Quantum bond vibrations in the dication of fulvene, C₆H₆²⁺

In a Su–Schrieffer–Heeger model without Coulomb terms, 4 π electrons in all, each of spin ½, move on 6 carbon atoms, bonded along 1–2–3–4–5–6–2. The one-electron matrix h has −t on each of the 6 bonds, and each t is the coordinate of its own untruncated oscillator, with the potential (t − 1)²/κ and the quantum ω. In units of an unstrained bond's hopping, κ = 0.4 and ω = 0.1. Enclose the ground energy E, counted from the free oscillators' zero-point energy.

Bounds are rounded outwards (lower ones down, upper ones up), and both terms of a bond's energy are rounded so as to lower it. The tables' gaps come from the printed numbers.

At t = 1, det(x + h) = (x − 1)(x² + x − 1)(x³ − 4x − 1). The occupied Hückel levels are −2.115, −1.000, which give −6.230. A Lewis structure that doubles 1–2, 3–4, at t = 1.4, gives E ≤ −2·2.4 = −4.8.

At any geometry the electrons' energy is at least −tr|X| − 2μ, with X = h − μ, and tr|X| ≤ tr(A + XA⁻¹X)/2 for every matrix A > 0. That is quadratic in the t's, so H lies above a set of softened harmonic oscillators. For μ = 0 and a diagonal A, each atom adds −A/2. A bond gains −ct², with c the mean of 1/A on its two atoms, and its ground energy is −c/(1 − κc) + (ω/2)(√(1 − κc) − 1).
A = 1.8, as in McClelland's bound, gives E ≥ −6·0.9 − 6(0.7143 + 0.006) = −9.7218. Better, take A = 1.3 on the one atom with one bond, 1.8 on the four atoms with two bonds and 2.2 on the one atom with three bonds:
one bond of type 1–3: c = 175/286, 1 − κc = 108/143, energy −0.8102 − 0.0066
three bonds of type 2–2: c = 5/9, 1 − κc = 7/9, energy −0.7143 − 0.006
two bonds of type 2–3: c = 50/99, 1 − κc = 79/99, energy −0.633 − 0.0054
So E ≥ −(1·1.3 + 4·1.8 + 1·2.2)/2 − 1·0.8168 − 3·0.7203 − 2·0.6384 = −9.6045.

From above, relaxing the bonds to t = 1 + κp, with p the bond order, moves the levels to −2.54, −1.32, at an elastic cost of 0.743. From the unrounded levels, that determinant gives E ≤ −6.968, and mixing in states with one phonon and one electron–hole pair gives E ≤ −6.990 (10 ms). The unrounded levels' HOMO–LUMO gap goes from 0.382 to 0.673. The tables give upper minus lower bound relative to the upper bound's gain over Hückel, here 0.760. The choice A = |X|, with μ at the Fermi level, makes the inequality exact at one geometry. At the relaxed one its diagonal is 1.37, 2.01, 1.52, 1.63, 1.63, 1.52. The first two rows are worked above, and each later bound is a separate certificate with a full matrix A.
A | E ≥ | gap
a number | −9.7218 | 359%
by number of bonds | −9.6045 | 344%
|X| with every t ≈ 1.21 | no bound: the oscillators are unstable | undefined
|X| at the relaxed geometry | −7.067 | 10%
optimized (10 ms) | −7.062 | 9.5%

At the relaxed geometry the comparison potential touches the true one and is convex, so for classical nuclei that geometry is the global minimum (to 10⁻⁶ in energy). The optimized A leaves frequencies of 0.55, 0.55, 0.74, 0.74, 0.76, 0.87 times ω. Against the determinant it loses 0.094, 4.3% of that in the potential's minimum and 95.7% in zero-point energy, while the phonon admixture gains 0.022. Uncertified:
bonds | Hückel p | relaxed t | mean t in the lower bound
1–2 | 0.76 | 1.31 | 1.29
2–3, 2–6 | 0.45 | 1.18 | 1.18
3–4, 5–6 | 0.33 | 1.13 | 1.14
4–5 | 0.80 | 1.33 | 1.31

one change | range of relaxed t | E ≥, relaxed A | E ≥, optimized A | E ≤ | gap
ω = 0.03 | as above | −6.998 | −6.998 | −6.975 | 3.1%
ω = 0.3 | as above | −7.263 | −7.230 | −7.025 | 26%
ω = 0.5 | as above | −7.460 | −7.379 | −7.052 | 40%
ω = 1 | as above | −7.950 | −7.704 | −7.100 | 69%
κ = 0.1 | 1.03 to 1.08 | −6.443 | −6.443 | −6.420 | 12%
κ = 0.2 | 1.06 to 1.16 | −6.653 | −6.651 | −6.610 | 11%
κ = 0.3 | 1.10 to 1.24 | −6.860 | −6.857 | −6.800 | 10%
κ = 1.2 | 1.36 to 2.03 | unstable | −8.720 | −8.514 | 9.0%
κ = 1.5 | 1.43 to 2.30 | unstable | −9.370 | −9.088 | 9.9%